Bounds on the lowest ²Σu⁺ and ²Σg⁺ levels of three electrons on charges 3/2, 1/2 and 3/2 (line, R = 2.5 bohr)

Three electrons move in the continuum around fixed point charges: X(1), X(2) and X(3) lie on a line in that order, with spacing R, where R = 2.5. In atomic units Ĥ = h₁ + h₂ + h₃ + 1/r₁₂ + 1/r₁₃ + 1/r₂₃, with h = −∇²/2 − (3/2)/r_X(1) − (1/2)/r_X(2) − (3/2)/r_X(3). Energies omit the Coulomb energy among the centres, 2·(3/4)/2.5 + (9/4)/5 = 1.05. The point group is D∞h, of whose rotations about the z axis only multiples of 45° are used to sort the states. In each of the sectors ²Σu⁺ (transforming like z) and ²Σg⁺ (totally symmetric), the levels are E₀ ≤ E₁ ≤ …, with each multiplet counted once. Enclose E₀.

Bounds are rounded outwards (lower ones and ρ down, upper ones up). Percentage gaps come from the printed numbers.

The simplest bound unites the centres. With the hydrogen-like g_A = −∇²/2 − 3.5/r_A, h = (3/7)g_X(1) + (1/7)g_X(2) + (3/7)g_X(3), so dropping the repulsion and filling each g's shells gives at least −13.78125 for doublets (1s² 2s). The states of h below −0.4 are counted by the eigenvalues above 1 of its Birman–Schwinger kernel. Expanding that in 1155 Sturmians, with a bound on the rest, shows that eigenvalue number 18 is at most 0.956, so there are only 17: 4×σg + 3×σu + 3×πu + πg + δg. Gaussian orbitals |i⟩ approximate those, and 3×σg + πg + 2×σu + δg + 2×πu more allow for correlation. Bounds on their residuals prove h ≥ Σ eᵢ|i⟩⟨i| − 0.4(1 − P), where P projects on all 30. These are the main ones used below, with their radius about the centre of charge, their mean inverse distance from each kind of centre (which shows where they sit) and their e:

orbital | √⟨r²⟩ | ⟨1/r_X(1)⟩ | ⟨1/r_X(2)⟩ | e
1σg | 2.58 | 0.82 | 0.45 | −1.6499
1σu | 2.67 | 0.86 | 0.41 | −1.6226
2σg | 2.12 | 0.46 | 0.79 | −1.0235
1πu | 3.13 | 0.32 | 0.39 | −0.7870
3σg | 4.4 | 0.29 | 0.30 | −0.6485
2σu | 4.9 | 0.30 | 0.26 | −0.6044
1δg | 4.6 | 0.23 | 0.26 | −0.4918

Without repulsion a configuration has its bare energy, the sum of its e. Bazley's projection restores part of the repulsion: by Cauchy–Schwarz, 1/r₁₂ is at least the operator that is (Q r₁₂ Q)⁻¹ on a set Q of orbital pairs and 0 elsewhere. One use of it is to split Ĥ into pairs, as half the sum of hᵢ + hⱼ + 2/rᵢⱼ. Each term is then above −2.855 (³Σu⁺) as a triplet and −2.855 (¹Σg⁺) as a singlet. That gives (3/4)(−2.855 − 2.855) ≥ −4.283 for doublets, which have on average 3/2 pairs of each kind. With the three projected repulsions kept together, a state with an electron outside P is only known to lie above the other two electrons' bound plus that electron's −0.4. That is a ceiling on the bounds, at −3.062 − 0.4 = −3.462 for doublets. With all pairs in Q, the sectors with the lowest bounds are:

sector | lowest configuration | bare | configurations | E₀ ≥
²Σu⁺ | (1σg)² 1σu | −1.6499 − 1.6499 − 1.6226 = −4.9224 | 630 | −3.775
²Σg⁺ | 1σg (1σu)² | −1.6499 − 1.6226 − 1.6226 = −4.8951 | 676 | −3.727
²Πu | (1σg)² 1πu | −1.6499 − 1.6499 − 0.7870 = −4.0868 | 915 | ceiling
²Πg | 1σg 1σu 1πu | −1.6499 − 1.6226 − 0.7870 = −4.0595 | 828 | ceiling
²Δg | (1σg)² 1δg | −1.6499 − 1.6499 − 0.4918 = −3.7916 | 577 | ceiling
²Δu | 1σg 1σu 1δg | −1.6499 − 1.6226 − 0.4918 = −3.7643 | 505 | ceiling

The next bare energies in ²Σu⁺ are 1σg 1σu 2σg at −4.2960, 1σg 1σu 3σg at −3.9210 and (1σg)² 2σu at −3.9042. The next bare energies in ²Σg⁺ are (1σg)² 2σg at −4.3233, (1σu)² 2σg at −4.2687 and (1σg)² 3σg at −3.9483. With Q limited to pairs of the lowest orbitals (22 s in all), the ceiling and the first two levels' bounds are:

orbitals | ²Σu⁺ ceiling | E₀ ≥ | E₁ ≥ | ²Σg⁺ ceiling | E₀ ≥ | E₁ ≥
2 | −3.469 | −4.092 | −3.841 | −3.469 | −4.093 | −3.824
3 | −3.466 | −3.828 | −3.713 | −3.466 | −3.783 | −3.714
5 | −3.466 | −3.827 | −3.713 | −3.466 | −3.783 | −3.714
8 | −3.465 | −3.822 | −3.669 | −3.465 | −3.778 | −3.668
12 | −3.464 | −3.814 | −3.544 | −3.464 | −3.771 | −3.545
17 | −3.464 | −3.812 | ceiling | −3.464 | −3.767 | ceiling
23 | −3.463 | −3.802 | ceiling | −3.463 | −3.758 | ceiling
30 | −3.462 | −3.775 | ceiling | −3.462 | −3.727 | ceiling

For a normalized ψ of K symmetrized correlated Gaussians, λ = ⟨Ĥ⟩ is an upper bound and r = (Ĥ − λ)ψ is the residual. If λ < ρ ≤ E₁, then (Ĥ − E₀)(Ĥ − ρ) ≥ 0, which gives Temple's E₀ ≥ λ − ‖r‖²/(ρ − λ). Even with half its kinetic energy, h is certified to stay above −3.3. So with T the electrons' kinetic energy and any s > 0, Ĥ + c ≥ (T + s)/2 for c = 9.9 + s/2. Dividing the product by Ĥ + c discounts the residual's short wavelengths, and gives the weighted bound E₀ ≥ λ − μ(ρ + c)/(ρ − λ) for a certified μ ≥ 2⟨r|(T + s)⁻¹|r⟩. Both norms are rounded up far enough to cover the rounding of λ.

²Σu⁺ has ρ = −3.462, s = 2 and c = 10.9:

K | λ | ‖r‖² | μ | Temple's bound | weighted bound | seconds
4 | −3.667 | 2.76 | 0.111 | −17.2 | −7.695 | 0.4
8 | −3.706 | 2.06 | 0.0494 | −12.15 | −5.212 | 0.9
16 | −3.728 | 1.37 | 0.0156 | −8.88 | −4.165 | 2.2
32 | −3.735 | 0.748 | 0.00431 | −6.48 | −3.853 | 4.2
64 | −3.7367 | 0.380 | 0.00104 | −5.13 | −3.7649 | 17
128 | −3.73715 | 0.203 | 0.000210 | −4.475 | −3.74283 | 60
256 | −3.737230 | 0.0791 | 3.50×10⁻⁵ | −4.025 | −3.738176 | 240

In the last row ρ − λ = 0.275230, so the weighted bound subtracts 3.50×10⁻⁵·7.438/0.275230 ≤ 0.000946.

²Σg⁺ has ρ = −3.462, s = 2 and c = 10.9:

K | λ | ‖r‖² | μ | Temple's bound | weighted bound | seconds
4 | −3.608 | 3.19 | 0.128 | −25.5 | −10.129 | 0.4
8 | −3.653 | 2.28 | 0.0454 | −15.6 | −5.421 | 0.8
16 | −3.673 | 1.48 | 0.0164 | −10.69 | −4.252 | 1.7
32 | −3.680 | 0.805 | 0.00436 | −7.38 | −3.829 | 4.5
64 | −3.6821 | 0.416 | 0.00104 | −5.58 | −3.7173 | 17
128 | −3.68256 | 0.221 | 0.000217 | −4.69 | −3.68988 | 59
256 | −3.68264 | 0.0907 | 3.73×10⁻⁵ | −4.094 | −3.68390 | 250

In the last row ρ − λ = 0.22064, so the weighted bound subtracts 3.73×10⁻⁵·7.438/0.22064 ≤ 0.00126.

Here are the lower bounds together. In brackets is each one's gap to the best upper bound, relative to the ionization energy (the ion's ground energy, from a separate trial function, less this level's upper bound: −3.061 + 3.737 = 0.676 for ²Σu⁺, −3.061 + 3.682 = 0.621 for ²Σg⁺).

method | ²Σu⁺ | ²Σg⁺
united centres | −13.782 (1486%) | −13.782 (1626%)
bare | −4.9224 (175%) | −4.8951 (195%)
pairs | −4.283 (81%) | −4.283 (97%)
Bazley, 30 orbitals | −3.775 (5.6%) | −3.727 (7.1%)
Temple | −4.025 (43%) | −4.094 (66%)
weighted | −3.738176 (0.14%) | −3.68390 (0.20%)
E₀ ∈ | [−3.738176, −3.737230] | [−3.68390, −3.68264]

²Σg⁺ − ²Σu⁺ is in [0.053330, 0.055536], and the first row whose bound on ²Σg⁺ proves that order is "Bazley, 30 orbitals". The lowest doublet is ²Σu⁺, as the same methods give ²Σg⁺ ≥ −3.68390 and at least −3.462 in every other sector. The last trial functions have these means, which are not bounds (Σ runs over the electrons or their pairs, and equivalent centres are averaged):

state | kinetic energy | r₁₂ | Σ1/rᵢⱼ | Σ1/r_X(1) | Σ1/r_X(2)
²Σu⁺ | 2.552 | 3.98 | 1.051 | 2.224 | 1.337
²Σg⁺ | 2.672 | 4.04 | 1.070 | 2.264 | 1.267